Zero-point energy of FHgCl with the exact kinetic energy

In FHgCl, let ρ₁ and ρ₂ be the vectors from the central Hg to F and Cl, in units of 1.951 and 2.261 Å, and θ the angle between them. Put uᵢ = 1/|ρᵢ|, zᵢ = 1 − uᵢ and d = cos θ + 1. With the commonest isotopes and the centre of mass removed, in cm⁻¹,

H = −0.2331∇₁² − 0.0943∇₂² − (0.1481∇₁ + 0.1278∇₂)² + V₁ + V₂ + (0.2331u₁² + 0.0943u₂²)(67500d − 16200d²) + W,
V₁ = 334000z₁² − 470000z₁³ + 20000000z₁⁶,
V₂ = 326000z₂² − 525000z₂³ + 40000000z₂⁶,
W = −13000z₁z₂.

The potential was fitted to B3LYP/def2-TZVPP gradients near equilibrium, except for the sixth powers, which were added to keep each Vᵢ above most of its quadratic term. The bend had its last coefficient reduced in size, to leave it one minimum. The rounded numbers define H. Bound the lowest of its levels E₀ ≤ E₁ ≤ … with zero angular momentum. All claims are about this model, not about experiment.

Bounds, including any figure marked "at least", are rounded outwards (lower ones down, upper ones up), and the coefficients of inequalities in the safe direction. Gaps and percentages come from the printed bounds.

Three steps lead to a solvable operator below H. The term with the sum of gradients is the central Hg atom's kinetic energy, which is nonnegative and is dropped. By Sturm's theorem V₁ ≥ 270000z₁² and V₂ ≥ 267000z₂². And completing squares, −13000z₁z₂ ≥ −5200z₁² − 8130z₂².

At zero angular momentum ψ depends only on the lengths ρᵢ and on c = cos θ, and on ρ₁ρ₂ψ each −∇ᵢ² acts as −∂²/∂ρᵢ² + uᵢ²L², with L² = −∂_c(1 − c²)∂_c. What is left therefore separates, since both bonds see the same angular operator L² + 67500d − 16200d². Its lowest levels λ are at least 366.68, 1099.08 and 1829.03, as found in Legendre polynomials with the potential among high degrees replaced by its minimum.

Each bond is then a Kratzer problem k(−∂²/∂ρ² + λu²) + Dz², with levels D(1 − g/n²) for g = D/k and n = v + ½ + √(g + λ + ¼), v = 0, 1, …. For Hg–F, k = 0.2331 and D = 270000 − 5200 = 264800, so g ≈ 1135990 and the lowest has n − √g ≈ 0.672120 and an energy of at least 333.65. For Hg–Cl, k = 0.0943 and D = 267000 − 8130 = 258870, so g ≈ 2745170 and the lowest has n − √g ≈ 0.610727 and an energy of at least 190.73. Adding the two bonds' energies at the same λ, for quanta (v₁, v₂, angular), gives E₀ ≥ 524.38 from (0, 0, 0), E₁ ≥ 763.61 from (0, 0, 1), E₂ ≥ 836.24 from (0, 1, 0) and E₃ ≥ 1001.79 from (0, 0, 2) (200 ms).

That bound on E₀ is 88.7 under the best upper bound below, or 14% of E₀. In the best trial state below (uncertified), the central atom's kinetic energy accounts for 37.8 of it, the lowered stretching curves for 43.8 and the cross terms for 4.8; the other 2.3 is gained by relaxing the state.

Now take ρ₁^1145.4 exp(−1144ρ₁) ρ₂^1718.4 exp(−1717ρ₂) (1 − cos θ)^330 times a polynomial in ρ₁, ρ₂ and cos θ. All integrals are rational multiples of its norm (3.2 s). The Ritz energy ε is an upper bound, and with E₁ ≥ 763.61 and the variance σ², Temple's lower bound is ε − σ²/(763.61 − ε), provided that the denominator is positive.

degree | functions | ε | σ² | Temple's bound | gap/E₀
0 | 1 | 613.8 | 629.0 | 609.5 | 0.70%
2 | 10 | 613.3 | 151.5 | 612.2 | 0.18%
4 | 35 | 613.1109 | 0.9158 | 613.1047 | 0.0010%
6 | 84 | 613.110449 | 0.003582 | 613.110425 | 3.9×10⁻⁶%
8 | 165 | 613.110448 | 2.992×10⁻⁵ | 613.110447 | 1.6×10⁻⁷%

So 613.110447 ≤ E₀ ≤ 613.110448 for FHgCl. The harmonic frequencies of this H are 587.88, 374.66, 133.55 and 133.55, and half their sum, 614.82, is too high by at least 1.7. The best state has ⟨z₁⟩ = 0.00210, ⟨z₂⟩ = 0.00145 and ⟨d⟩ = 0.0030, uncertified.

Gaps and ratios use the printed bounds unless stated. Intermediate decimals and uncertified values are each rounded from full precision, but the half sum and the gain from relaxing use the printed ones. The final lower bound is the row of degree 8.